The third gap of the optical superlattice 2 cos 2x + 4 cos 8x + 1.5 cos 10x

An atom on the infinite line has H = −d²/dx² + V with V = 2 cos 2x + 4 cos 8x + 1.5 cos 10x, of period π, in recoil units. Bound the gap between bands 3 and 4.

Bounds are rounded outwards (lower ones down, upper ones up). Percentages, and bounds on the gap for this V, come from the printed numbers.

V is even, so by Floquet theory gap n lies between the levels aₙ and bₙ that grow out of cos nx and sin nx. Here they are a₃ and b₃, of antiperiod π. Subdividing the period proves V ≥ v = −4.54, against −7.5 from the amplitudes alone.

a₃ is the second level among cos x, cos 3x, cos 5x, …, where
V cos x = cos x + cos 3x + 2 cos 7x + 2.75 cos 9x + 0.75 cos 11x
V cos 3x = cos x + 3 cos 5x + 0.75 cos 7x + 2 cos 11x + 0.75 cos 13x
V cos 5x = 3 cos 3x + 0.75 cos 5x + cos 7x + 2 cos 13x + 0.75 cos 15x
V cos 7x = 2 cos x + 0.75 cos 3x + cos 5x + cos 9x + 2 cos 15x + 0.75 cos 17x
V cos 9x = 2.75 cos x + cos 7x + cos 11x + 2 cos 17x + 0.75 cos 19x
Twice the mean of f(H − E)g, for f and g up to cos 9x, is the matrix

  [2 − E, 1, 0, 2, 2.75]
  [1, 9 − E, 3, 0.75, 0]
  [0, 3, 25.75 − E, 1, 0]
  [2, 0.75, 1, 49 − E, 1]
  [2.75, 0, 0, 1, 81 − E]

At E = 8.606 its pivots in Gaussian elimination (exact in sign) are −6.61, 0.545, 0.642, 3.20 and −15.7. As two are negative, min–max gives a₃ < 8.606. On the omitted waves H − E ≥ q² + v − E, where q ≥ 11 is the wave number. So the Schur complement is at least the matrix minus Σ uuᵀ/(q² + v − E), with u each wave's column of couplings. For the lower bound take E = 8.565:

omitted | u | denominator
cos 11x | (0.75, 2, 0, 0, 1) | 121 − 4.54 − 8.565 = 107.895
cos 13x | (0, 0.75, 2, 0, 0) | 169 − 4.54 − 8.565 = 155.895
cos 15x | (0, 0, 0.75, 2, 0) | 225 − 4.54 − 8.565 = 211.895
cos 17x | (0, 0, 0, 0.75, 2) | 289 − 4.54 − 8.565 = 275.895
cos 19x | (0, 0, 0, 0, 0.75) | 361 − 4.54 − 8.565 = 347.895

The entries that change are
(1, 1): −6.565 − 0.5625/107.895 ≈ −6.57021
(1, 2): 1 − 1.5/107.895 ≈ 0.98610
(1, 5): 2.75 − 0.75/107.895 ≈ 2.74305
(2, 2): 0.435 − 4/107.895 − 0.5625/155.895 ≈ 0.39432
(2, 3): 3 − 1.5/155.895 ≈ 2.99038
(2, 5): 0 − 2/107.895 ≈ −0.01854
(3, 3): 17.185 − 4/155.895 − 0.5625/211.895 ≈ 17.15669
(3, 4): 1 − 1.5/211.895 ≈ 0.99292
(4, 4): 40.435 − 4/211.895 − 0.5625/275.895 ≈ 40.41408
(4, 5): 1 − 1.5/275.895 ≈ 0.99456
(5, 5): 72.435 − 1/107.895 − 4/275.895 − 0.5625/347.895 ≈ 72.40962

The pivots become −6.57, 0.542, 0.668, 4.51 and 19.5. As only one is negative, a₃ ≥ 8.565.

b₃ is the second level among sin x, sin 3x, sin 5x, …, where
V sin x = −sin x + sin 3x − 2 sin 7x + 1.25 sin 9x + 0.75 sin 11x
V sin 3x = sin x − sin 5x − 0.75 sin 7x + 2 sin 11x + 0.75 sin 13x
V sin 5x = −sin 3x − 0.75 sin 5x + sin 7x + 2 sin 13x + 0.75 sin 15x
V sin 7x = −2 sin x − 0.75 sin 3x + sin 5x + sin 9x + 2 sin 15x + 0.75 sin 17x
V sin 9x = 1.25 sin x + sin 7x + sin 11x + 2 sin 17x + 0.75 sin 19x
Up to sin 9x the matrix is

  [−E, 1, 0, −2, 1.25]
  [1, 9 − E, −1, −0.75, 0]
  [0, −1, 24.25 − E, 1, 0]
  [−2, −0.75, 1, 49 − E, 1]
  [1.25, 0, 0, 1, 81 − E]

At E = 9.025 its pivots are −9.03, 0.0858, 3.57, −0.434 and 183. As two are negative, b₃ < 9.025. For the lower bound take E = 8.98:

omitted | u | denominator
sin 11x | (0.75, 2, 0, 0, 1) | 121 − 4.54 − 8.98 = 107.48
sin 13x | (0, 0.75, 2, 0, 0) | 169 − 4.54 − 8.98 = 155.48
sin 15x | (0, 0, 0.75, 2, 0) | 225 − 4.54 − 8.98 = 211.48
sin 17x | (0, 0, 0, 0.75, 2) | 289 − 4.54 − 8.98 = 275.48
sin 19x | (0, 0, 0, 0, 0.75) | 361 − 4.54 − 8.98 = 347.48

The entries that change are
(1, 1): −8.98 − 0.5625/107.48 ≈ −8.985234
(1, 2): 1 − 1.5/107.48 ≈ 0.986044
(1, 5): 1.25 − 0.75/107.48 ≈ 1.243022
(2, 2): 0.02 − 4/107.48 − 0.5625/155.48 ≈ −0.020834
(2, 3): −1 − 1.5/155.48 ≈ −1.009648
(2, 5): 0 − 2/107.48 ≈ −0.018608
(3, 3): 15.27 − 4/155.48 − 0.5625/211.48 ≈ 15.241613
(3, 4): 1 − 1.5/211.48 ≈ 0.992907
(4, 4): 40.02 − 4/211.48 − 0.5625/275.48 ≈ 39.999044
(4, 5): 1 − 1.5/275.48 ≈ 0.994555
(5, 5): 72.02 − 1/107.48 − 4/275.48 − 0.5625/347.48 ≈ 71.994557

The pivots become −8.99, 0.0874, 3.57, 0.527 and 5.21. As only one is negative, b₃ ≥ 8.98.

So 0.374 ≤ b₃ − a₃ ≤ 0.46. With other numbers of waves in each sector:

waves | a₃ | b₃ | uncertainty/gap | time
2 | [8.33, 9.15] | [8.95, 9.11] | 236% | 2 ms
3 | [8.562, 8.626] | [8.977, 9.045] | 32% | 2 ms
4 | [8.565, 8.608] | [8.979, 9.025] | 21% | 2 ms
5 | [8.565, 8.606] | [8.980, 9.025] | 21% | 2 ms
6 | [8.5672, 8.5683] | [8.9818, 8.9866] | 1.4% | 2 ms
7 | [8.56726, 8.56741] | [8.981955, 8.981998] | 0.047% | 2 ms
8 | [8.5672681, 8.5672757] | [8.9819562, 8.9819625] | 0.0034% | 2 ms
9 | [8.5672682, 8.5672737] | [8.9819562, 8.9819619] | 0.0027% | 3 ms
10 | [8.56726831, 8.56726910] | [8.9819562, 8.9819578] | 0.00058% | 3 ms

The gap therefore lies in [0.41468710, 0.41468949]. Against b₃ ≈ 8.98196, the upper bound from five waves, 9.02447, is 0.04251 too high and the lower one, 8.98001, is 0.00195 too low. Using the smallest denominator throughout would leave it 0.00418 too low. Aronszajn's projection of V − v on the same waves leaves it 0.00135 too low.

Perturbatively, a₃ − b₃ is about twice the amplitude for scattering from wave number −3 to 3. Keeping only forward steps:
−3 → −1 → 1 → 3: 1×1×1/(8×8) ≈ 0.01563
Twice that is about 0.0313, with the wrong sign.

Changing one amplitude:

amplitude of cos 10x | a₃ − b₃
−1.5 | [−0.476, −0.475]
0 | [−0.445, −0.444]
0.75 | [−0.430, −0.429]
1.5 | [−0.415, −0.414]
3 | [−0.386, −0.385]
4.5 | [−0.359, −0.358]